Rydberg blockade on a 22-site patch of the square lattice, at detuning Δ = 3

22 atoms sit on a square grid of spacing 1 (dots are empty):
  .  1  2  .  3  .
  .  4  5  6  7  8
  9 10 11 12 13  .
 14 15 16 17 18  .
  . 19 20 21 22  .
A radius of 1.2 blockades 32 pairs. No such pair may be doubly excited. In units of half the Rabi frequency, H = −Σ σˣᵢ − Δk on the allowed configurations, where k counts excited atoms and Δ = 3. Bound the lowest energy E₀.

Bounds, including those on Hψ/ψ, ⟨k⟩ and the cliques' levels, are rounded outwards (lower ones down, upper ones up). Widths come from the printed bounds.

Keeping the blockade only inside the cliques {1,2}, {3,7}, {4,10}, {5,6}, {8}, {9,14}, {11,12}, {13}, {15,16}, {17,21}, {18,22}, {19,20} enlarges the space, which can only lower the energy. Each clique is then a superatom whose drive grows as √size, with lowest level −(3 + √(9 + 4×2))/2 > −3.562 and −(3 + √(9 + 4×1))/2 > −3.303, so E₀ ≥ −10×3.562 − 2×3.303 = −42.226.

Off-diagonal elements are ≤ 0, so E₀ ≥ min Hψ/ψ for any ψ > 0 (Barta). The N(k) configurations with k excitations leave at most F(k) atoms free to be excited. Take ψ = 1.86ᵏ. Then Hψ/ψ (last column) is lowest for an excited set that leaves the most free:
k | N | such a set | its free atoms | F | −k/1.86 − 3k − 1.86F ≥
0 | 1 | {} | {1…22} | 22 | −40.92
1 | 22 | {3} | {1,2,4,5,6,8…22} | 20 | −40.74
2 | 199 | {3,8} | {1,2,4,5,6,9…22} | 19 | −42.42
3 | 972 | {1,3,8} | {5,6,9…22} | 16 | −40.38
4 | 2838 | {2,3,4,8} | {6,9,11…22} | 14 | −40.2
5 | 5200 | {2,3,4,6,8} | {9,11,13…22} | 12 | −40.01
6 | 6138 | {2,3,4,6,8,9} | {11,13,15…22} | 10 | −39.83
7 | 4735 | {2,3,4,6,8,9,11} | {13,15,17…22} | 8 | −39.65
8 | 2393 | {2,3,4,6,8,9,11,13} | {15,17,19,20,21,22} | 6 | −39.47
9 | 776 | {2,3,4,6,8,11,13,17,22} | {9,14,15,19,20} | 5 | −41.14
10 | 153 | {2,3,4,6,8,9,11,13,17,22} | {15,19,20} | 3 | −40.96
11 | 17 | {2,3,4,6,8,9,11,13,15,17,20} | {22} | 1 | −40.78
12 | 1 | {2,3,4,6,8,9,11,13,15,17,20,22} | {} | 0 | −42.46
So this ψ gives E₀ ≥ −42.46. From above, ψ = 4.9ᵏ weights the rows by N×24.01ᵏ, mostly k = 9 (2.8%), k = 10 (13.0%), k = 11 (34.8%) and k = 12 (49.1%). The unrounded weights give ⟨k⟩ ≥ 11.2936, so E₀ ≤ −(3 + 2/4.9)⟨k⟩ ≤ −38.49.

Now let ψ be any function of k. Barta gives E₀ ≥ −40.99 if every ratio r(k) = ψ(k+1)/ψ(k) has F(k)r(k) ≤ 40.99 − 3k − k/r(k−1). Rounding each down:
  r(0) = 40.99/22 → 1.863
  r(1) = (40.99 − 3 − 1/1.863)/20 → 1.872
  r(2) = (40.99 − 6 − 2/1.872)/19 → 1.785
  r(3) = (40.99 − 9 − 3/1.785)/16 → 1.894
  r(4) = (40.99 − 12 − 4/1.894)/14 → 1.919
  r(5) = (40.99 − 15 − 5/1.919)/12 → 1.948
  r(6) = (40.99 − 18 − 6/1.948)/10 → 1.99
  r(7) = (40.99 − 21 − 7/1.99)/8 → 2.059
  r(8) = (40.99 − 24 − 8/2.059)/6 → 2.184
  r(9) = (40.99 − 27 − 9/2.184)/5 → 1.973
  r(10) = (40.99 − 30 − 10/1.973)/3 → 1.973
  r(11) = (40.99 − 33 − 11/1.973)/1 → 2.414
and finally 40.99 − 36 − 12/2.414 ≈ 0.019 ≥ 0. This is a tridiagonal eigenproblem with squared off-diagonals (k+1)F(k) = 22, 40, 57, 64, 70, 72, 70, 64, 54, 50, 33, 12. Rayleigh's upper bound replaces F(k) by its mean (k+1)N(k+1)/N(k), giving 22, 2²×199/22 ≈ 36.2, 3²×972/199 ≈ 44.0, 4²×2838/972 ≈ 46.7, 5²×5200/2838 ≈ 45.8, 6²×6138/5200 ≈ 42.5, 7²×4735/6138 ≈ 37.8, 8²×2393/4735 ≈ 32.3, 9²×776/2393 ≈ 26.3, 10²×153/776 ≈ 19.7, 11²×17/153 ≈ 13.4, 12²×1/17 ≈ 8.47.

Barta's and Rayleigh's bounds, each optimized separately, with parameters counted after symmetry and widths relative to the 3.6397 that driving provably gains below −36:
  ψ(k), from the two tridiagonal eigenvalues (12 parameters): [−40.9854, −38.4961], 68%
  a factor per excited atom (21 parameters, 0.5 s): [−40.9361, −39.6395], 36%
  × a function of k (32 parameters, 0.7 s): [−40.0361, −39.6395], 11%
  × a factor per free atom (52 parameters, 7 s): [−39.6439, −39.6397], 0.12%
  × pair factors at distance 2 in the blockade graph (94 parameters, 20 s): [−39.6412, −39.6397], 0.041%
  eigenvector (all 23,445 configurations): [−39.6398, −39.6397]

Elsewhere ψ(k) gives [−4.99, −4.59] at Δ = −4, [−15.61, −12.43] at Δ = 0, [−31.07, −27.48] at Δ = 2 and [−240.61, −240.42] at Δ = 20. For large Δ the ends approach −12Δ − 12/Δ and −12Δ − 8.47/Δ.